Spin-3/2 Ising model on the two-sublattice honeycomb lattice, with J₁, J₂, h and D

The infinite two-sublattice honeycomb lattice consists of the integer points (x, y) with x − y ≡ 1 (type A) or 2 (type B) mod 3, with metric R² = x² + xy + y². Each site has a doubled spin S = ±1 or ±3, and H = Σ J SᵢSⱼ + Σ D Sᵢ² − Σ h Sᵢ, counting each pair once, with couplings labelled by symmetry class.

class | R² | example | pairs per site
1 | 1 | (1,0) to (0,1), A–B | 3/2
2 | 3 | (1,0) to (0,2), A–A | 3/2

Bound the ground-state energy per site, E₀, for (J₁, J₂, h, D) = (5, 2, 1, 5), (4, 3, 43, 4), (5, 3, 43, 4) and (−20, 22, 3, 29).

With spatial averages M = ⟨S⟩, Q = ⟨S²⟩ and C = ⟨SᵢSⱼ⟩, the energy per site is E = (3/2)J₁C₁ + (3/2)J₂C₂ − (1/2)hM_A − (1/2)hM_B + (1/2)DQ_A + (1/2)DQ_B. An inequality that holds in every state of a small cluster can be averaged over all the cluster's symmetry images. That makes it a linear constraint on these moments in any configuration, periodic or not. Below, a, b, c, … are the values on a cluster's sites, in order, and brackets give the classes of their pairs. Each step adds a constraint that the last optimum violates, and minimizes E again. The steps were picked from a wider search, with the final certificate known.

For (5, 2, 1, 5), E = −(1/2)M_A − (1/2)M_B + (5/2)Q_A + (5/2)Q_B + (15/2)C₁ + 3C₂. Term by term, E ≥ −185/2 at the moments (M_A, M_B, Q_A, Q_B, C₁, C₂) = (3, 3, 1, 1, −9, −9).
On the site a (1,0) [type A], ⟨(a−2)²⟩ = 4 − 4M_A + Q_A ≥ 1, as the sum is odd, so L₁ = 3 − 4M_A + Q_A ≥ 0. It was −8 at the last optimum; now linear programming gives E ≥ −183/2 at (1, 3, 1, 1, −9, −9).
On (0,1) [type B], (a−2)² ≥ 1 gives L₂ = 3 − 4M_B + Q_B ≥ 0. It was −8; now E ≥ −181/2 at (1, 1, 1, 1, −9, −9).
On (1,0), (0,1) [types AB; in class 1], (a+b+1)² ≥ 1 gives L₃ = 2M_A + 2M_B + Q_A + Q_B + 2C₁ ≥ 0. It was −12; now E ≥ −143/2 at (3, 1, 9, 1, −9, −9).
On the sites of L₃, (a+b−1)² ≥ 1 gives L₄ = −2M_A − 2M_B + Q_A + Q_B + 2C₁ ≥ 0. It was −16; now E ≥ −99/2 at (3, −3, 9, 9, −9, −9).
On (1,0), (0,2) [types AA; in class 2], (a+b−1)² ≥ 1 gives L₅ = −2M_A + Q_A + C₂ ≥ 0. It was −6, but (0, 0, 9, 9, −9, −9) still reaches −99/2.
On the centred triangle a (1,0), b (−1,1), c (0,1), d (0,2) [types AABA; ac, bc, cd in class 1; ab, ad, bd in 2], ⟨(a+b+2c+d)²⟩ = 3Q_A + 4Q_B + 12C₁ + 6C₂ ≥ 1, so L₆ = −1 + 3Q_A + 4Q_B + 12C₁ + 6C₂ ≥ 0. It was −100; now E ≥ −3/2 at (1, −1, 1, 9, −5, 11/3).
On the sites of L₃, 3a² + b² + 4ab ≥ 0 in all 4² states, so L₇ = 3Q_A + Q_B + 4C₁ ≥ 0. It was −8; now E ≥ 1/2 at (3, −3, 9, 9, −9, 23/3).
The certificate is E − 1/2 = (1/4)L₄ + (1/2)L₆ + (1/4)L₇, in which no term is negative. From above, a search of periodic cells suggests S = −3 at (1,0); S = −1 at (2,1), (0,2); otherwise S = +3, with periods (3,0), (0,3) (6-site √3×√3 cell). Per cell SᵢSⱼ sums to −45 over 9 and 21 over 9 pairs, and the moments are (−5/3, 3, 11/3, 9, −5, 7/3), so E₀ = 1/2.
Relative to the ordering energy (a uniformly random configuration’s energy minus this one’s), 25 − 1/2 = 49/2, the gap went 380%, 376%, 371%, 294%, 204%, 204%, 8.2%, 0, and dropping one constraint reopens it to 12% (L₄), 204% (L₆) or 8.2% (L₇). In this structure (2,1) and its periodic copies can each change at no cost, and no two share a term, so the residual entropy is at least (1/6) ln 2 per site.

For (4, 3, 43, 4), E = −(43/2)M_A − (43/2)M_B + 2Q_A + 2Q_B + 6C₁ + (9/2)C₂. With L₁ to L₇, E ≥ −249/2 at (3, 3, 9, 9, −3, −3).
On the sites of L₃, −3a − 3b + ab ≥ −9 in all 4² states, so L₈ = 9 − 3M_A − 3M_B + C₁ ≥ 0. It was −12; now E ≥ −906/13 at (0, 37/13, 9, 109/13, −6/13, −9).
On (1,0), (−1,1), (0,2) [types AAA; all pairs in class 2], (a+b+c−2)² ≥ 1 gives L₉ = 1 − 4M_A + Q_A + 2C₂ ≥ 0. It was −8; now E ≥ −164/3 at (−2/3, 3, 9, 9, −2, −19/3).
On the sites of L₉, ab + ac + bc ≥ −9 in all 4³ states, so L₁₀ = 3 + C₂ ≥ 0. It was −10/3; now E ≥ −53 at (−2/3, 3, 7/3, 9, −2, −3).
On the sites of L₆, ⟨(a+b+c+d−3)²⟩ = 9 − 18M_A − 6M_B + 3Q_A + Q_B + 6C₁ + 6C₂ ≥ 1, so L₁₁ = 8 − 18M_A − 6M_B + 3Q_A + Q_B + 6C₁ + 6C₂ ≥ 0. It was −12; now E ≥ −97/2 at (1/3, 3, 19/3, 9, 1, −3).
The certificate is E + 97/2 = (13/8)L₂ + (15/4)L₈ + (7/8)L₉ + (1/2)L₁₀ + (3/8)L₁₁ + (3/2)(3 − M_B). Take S = −3 at (1,0); S = +1 at (0,2); otherwise S = +3, with periods (3,0), (0,3) (6-site √3×√3 cell). Per cell SᵢSⱼ sums to 9 over 9 and −27 over 9 pairs, which matches the optimum, so E₀ = −97/2.
Relative to the ordering energy, 20 + 97/2 = 137/2, the gap went 111%, 31%, 9.0%, 6.6%, 0, and dropping one constraint reopens it to 19% (L₂), 41% (L₈), 9.1% (L₉), 0.97% (L₁₀) or 6.6% (L₁₁). For general couplings the multipliers are (h + 8D − 9J₁)/24 on L₂, (h − 3J₁ − 4D)/4 on L₈, (h − 9J₁)/8 on L₉, (3J₂ − 2D)/2 on L₁₀, (9J₁ − h + 4D)/24 on L₁₁ and (9J₁ − h + 4D)/6 on (3 − M_B). Varying h alone, the proof holds for 36 ≤ h ≤ 52. Below 36 the structure is beaten by S = −3 at (1,0); S = −1 at (0,2); otherwise S = +3, with periods (3,0), (0,3) (6-site √3×√3 cell), with moments (−1/3, 3, 19/3, 9, −1, −3). Above 52 it is beaten by S = −3 at (1,0); otherwise S = +3, with periods (3,0), (0,3) (6-site √3×√3 cell), with moments (1, 3, 9, 9, 3, −3).

For (5, 3, 43, 4), E = −(43/2)M_A − (43/2)M_B + 2Q_A + 2Q_B + (15/2)C₁ + (9/2)C₂. With L₁ to L₁₁, E ≥ −145/3 at (−1, 3, 19/3, 9, −3, −3).
On the sites of L₉, (a+b+c+2)² ≥ 1 gives L₁₂ = 1 + 4M_A + Q_A + 2C₂ ≥ 0. It was −8/3; now E ≥ −143/3 at (−1/3, 3, 19/3, 9, −1, −3).
The certificate is E + 143/3 = (3/2)L₂ + 4L₈ + (1/2)L₁₀ + (7/12)L₁₁ + (1/4)L₁₂ + (1/12)(9 − Q_B). Take S = −3 at (1,0); S = −1 at (0,2); otherwise S = +3, with periods (3,0), (0,3) (6-site √3×√3 cell). Per cell SᵢSⱼ sums to −9 over 9 and −27 over 9 pairs, which matches the optimum, so E₀ = −143/3.
Relative to the ordering energy, 20 + 143/3 = 203/3, the gap went 0.99%, 0, and dropping one constraint reopens it to 16% (L₂), 49% (L₈), 0.99% (L₁₀), 12% (L₁₁) or 0.99% (L₁₂). As M_A = −1/3 − (1/4)L₂ + (1/2)L₈ − (1/12)L₁₁ + (1/4)L₁₂ − (1/3)(9 − Q_B), any configuration within ε of E₀ has −1/3 − 4ε ≤ M_A ≤ −1/3 + ε.

For (−20, 22, 3, 29), E = −(3/2)M_A − (3/2)M_B + (29/2)Q_A + (29/2)Q_B − 30C₁ + 33C₂. With L₁ to L₁₂, E ≥ −567/2 at (0, 1, 5, 1, 9, −3).
On the sites of L₃, (a−b−1)² ≥ 1 gives L₁₃ = −2M_A + 2M_B + Q_A + Q_B − 2C₁ ≥ 0. It was −10; now E ≥ −568/3 at (0, 8/3, 5, 23/3, 9, −3).
On the sites of L₃, (a−b+1)² ≥ 1 gives L₁₄ = 2M_A − 2M_B + Q_A + Q_B − 2C₁ ≥ 0. It was −32/3; now E ≥ −111 at (1, 1, 9, 9, 9, −3).
On the sites of L₆, ⟨(a+b−2c+d)²⟩ = 3Q_A + 4Q_B − 12C₁ + 6C₂ ≥ 1, so L₁₅ = −1 + 3Q_A + 4Q_B − 12C₁ + 6C₂ ≥ 0. It was −64; now E ≥ −27/2 at (0, 1, 5, 1, 0, −3).
On the sites of L₉, (a+b+c)² ≥ 1 gives L₁₆ = −1 + 3Q_A + 6C₂ ≥ 0. It was −4; now E ≥ −14/3 at (1/3, 1, 19/3, 1, 1/3, −3).
The certificate is E + 14/3 = (3/8)L₂ + (3/8)L₉ + 4L₁₀ + (5/2)L₁₅ + (53/24)L₁₆ + (33/8)(−1 + Q_B). Take S = −3 at (1,0); S = +3 at (2,1); otherwise S = +1, with periods (3,0), (0,3) (6-site √3×√3 cell). Per cell SᵢSⱼ sums to 3 over 9 and −27 over 9 pairs, which matches the optimum, so E₀ = −14/3.
Relative to the ordering energy, 145 + 14/3 = 449/3, the gap went 186%, 123%, 71%, 5.9%, 0, and dropping one constraint reopens it to 1.3% (L₂), 3.6% (L₁₀), 71% (L₁₅) or 5.9% (L₁₆). Dropping just L₉ costs nothing. For general couplings the multipliers are h/8 on L₂, h/8 on L₉, (3J₂ − 2D)/2 on L₁₀, −J₁/8 on L₁₅, (3J₁ − h + 4D)/24 on L₁₆ and (4J₁ − h + 4D)/8 on (−1 + Q_B). Varying h alone, the proof holds for 0 ≤ h ≤ 36.

The searches whose results were kept took 0.2 s.